Bose–Bose mixture on the rectangular lattice at filling 1/2 + 1/2

Each site of the infinite rectangular lattice holds any number of bosons a and b, with n = n_a + n_b. A site has 2 horizontal bonds and 2 vertical bonds.
H = −Σ_horizontal K_ij − ½ Σ_vertical K_ij + Σ u_i, with K_ij = a_i†a_j + b_i†b_j + h.c. and u = (3/2)n_a(n_a − 1) + (3/2)n_b(n_b − 1) + (9/2)n_a n_b.
Bound e, the lowest energy per site at mean density ⟨n_a⟩ = 1/2 and ⟨n_b⟩ = 1/2.

Bounds and percentage ranges are rounded outwards (lower ends down, upper ends up). Gaps and other percentages come from the printed numbers.

Anderson's bound writes H as a sum of overlapping cluster Hamiltonians h, each at least its lowest level. A chemical potential handles the density: replacing u by v = u + 0.3n shifts e by 0.3. Each h conserves N = Σ n, so small N can be diagonalized (levels at or near the minimum are rounded down, to certified floors). For the tail of large N, h is bounded by a sum of one-site floors, since ±K_ij ≤ n_i + n_j, and minimizing over the composition gives u ≥ (3/2)n² − (3/2)n.
A horizontal bond has h = −K₁₂ + (1/3)(v₁ + v₂). On |a, b⟩, |ab, 0⟩ (symmetrized) it is [0.2, −2; −2, 1.7]. For N = 0…4 the lowest levels, with their (N_a, N_b), are 0, −0.9 (1, 0), −1.3616 (2, 0), −1.346 (3, 0), −0.847 (4, 0). For whole n the floor is 0.5n² − 1.4n ≥ n − 2.8 on each end, so h ≥ N − 5.6, which is at least −0.6 from N = 5 on.
A vertical bond has 1/2 times the h of a horizontal bond.
So e ≥ −0.3 − 1.3616 − 0.6808 ≥ −2.343.

For the star of bonds around a site, let h be 0.59u + 0.28n at the centre, plus the mean of 0.29u + 0.39n − K over its 2 horizontal neighbours, plus the mean of 0.12u + 0.25n − 0.5K over its 2 vertical neighbours. For N = 0…8 the lowest levels, with their (N_a, N_b), are 0, −0.562 (1, 0), −0.87 (2, 0), −1.044 (3, 0), −1.126 (4, 0), −1.1316 (5, 0), −1.067 (6, 0), −0.935 (7, 0), −0.736 (8, 0), and none is below −0.473 from there to N = 11. For whole n the floor is 0.885n² − 2.105n ≥ 0.3n − 1.52 on the centre, 0.2175n² − 0.5225n ≥ 0.3n − 0.775 on each of 2 tips and 0.09n² − 0.215n ≥ 0.3n − 0.735 on each of 2 tips, so h ≥ 0.3N − 4.54, which is at least −0.94 from N = 12 on. The stars add up to H with u replaced by u + 0.92n, so e ≥ −0.92 − 1.1316 ≥ −2.052.

Trial states bound e from above. The best Gutzwiller product of one-site states that was found without phase separation has probabilities P(0), P(1), … ≈ 0.247, 0.531, 0.198, 0.023, 0.001, <0.001, … with |⟨a⟩| = 0.67 and |⟨b⟩| = 0.67. From its unrounded amplitudes, on-site energy 0.981 and hopping −2.671 give e ≤ −1.690. Products of clusters of 2 sites, holding 1/2 of the horizontal bonds, give −1.713. Those of 3 sites, holding 2/3 of the horizontal bonds, give −1.722. Separating the species, each at density 1, in a cluster product, gives 1/2 × (−1.907) + 1/2 × (−1.907), or e ≤ −1.907.

In the table, a cluster's bonds first have equal weights within a class, each with its share of its ends. Then each u, n_a, n_b and bond gets its own weight. The chemical potential is optimized for every entry. Sectors up to the listed N are certified one by one, on symmetric states, which hold the lowest level by Perron–Frobenius. Gaps from the reweighted bounds to −1.907 are relative to T = 2.77, the size of the hopping energy in the phase-separated state.
clusters | sites | N ≤ | states in the largest sector | e ≥ (equal) | e ≥ (reweighted) | gap | seconds
bonds | 2, 2 | 18 | 50 | −2.343 | −2.343 | 16% | 2
pairs of adjacent bonds of one class | 3, 3 | 8 | 117 | −2.179 | −2.172 | 9.6% | 1
4-rings | 4 | 10 | 784 | −2.115 | −2.115 | 7.5% | 1
stars | 5 | 13 | 19100 | −2.056 | −2.052 | 5.2% | 26

Once averaged over the lattice's symmetries, a state has the same ⟨n⟩, ⟨u⟩ and ⟨K⟩ throughout each class, and reweighting exploits that. The optimum of the equally weighted stars has these uncertified averages:
part | averages | its best share of the class's u or K
α: 1 site of degree 4 | ⟨n⟩ = 1.00, ⟨u⟩ = 0.80 | 0.59
β: 2 sites of degree 1 | ⟨n⟩ = 1.01, ⟨u⟩ = 0.74 | 0.29
γ: 2 sites of degree 1 | ⟨n⟩ = 1.00, ⟨u⟩ = 0.70 | 0.12
2 horizontal bonds α–β | ⟨K⟩ = 1.90 | 1.00
2 vertical bonds α–γ | ⟨K⟩ = 1.85 | 1.00
After reweighting, ⟨u⟩ = 0.77 on sites, ⟨K⟩ = 1.89 on horizontal bonds and ⟨K⟩ = 1.86 on vertical bonds. Leaving the weights of n or of u unoptimized gives −2.053 or −2.056. With all weights free, also making equivalent sites agree on every P(n) up to n = 4 adds nothing visible. At the reweighted optimum (−2.052) the 5-site cluster has N = 5. Thus −2.052 ≤ e ≤ −1.907, and the Gutzwiller bound is too high by 7.8% to 14% of T.

With the hopping scaled by s, using reweighted 4-rings:
s | e ≥ | Gutzwiller e ≤
1/4 | −0.213 | −0.023
1/2 | −0.756 | −0.447
3/4 | −1.417 | −1.039
5/4 | −2.830 | −2.369
3/2 | −3.555 | −3.066
2 | −5.020 | −4.490
As e is concave in s, the true hopping energy at s = 1 is at least (−5.02 + 1.907)/1 = −3.113 and at most (−1.907 + 0.756)/0.5 = −2.302.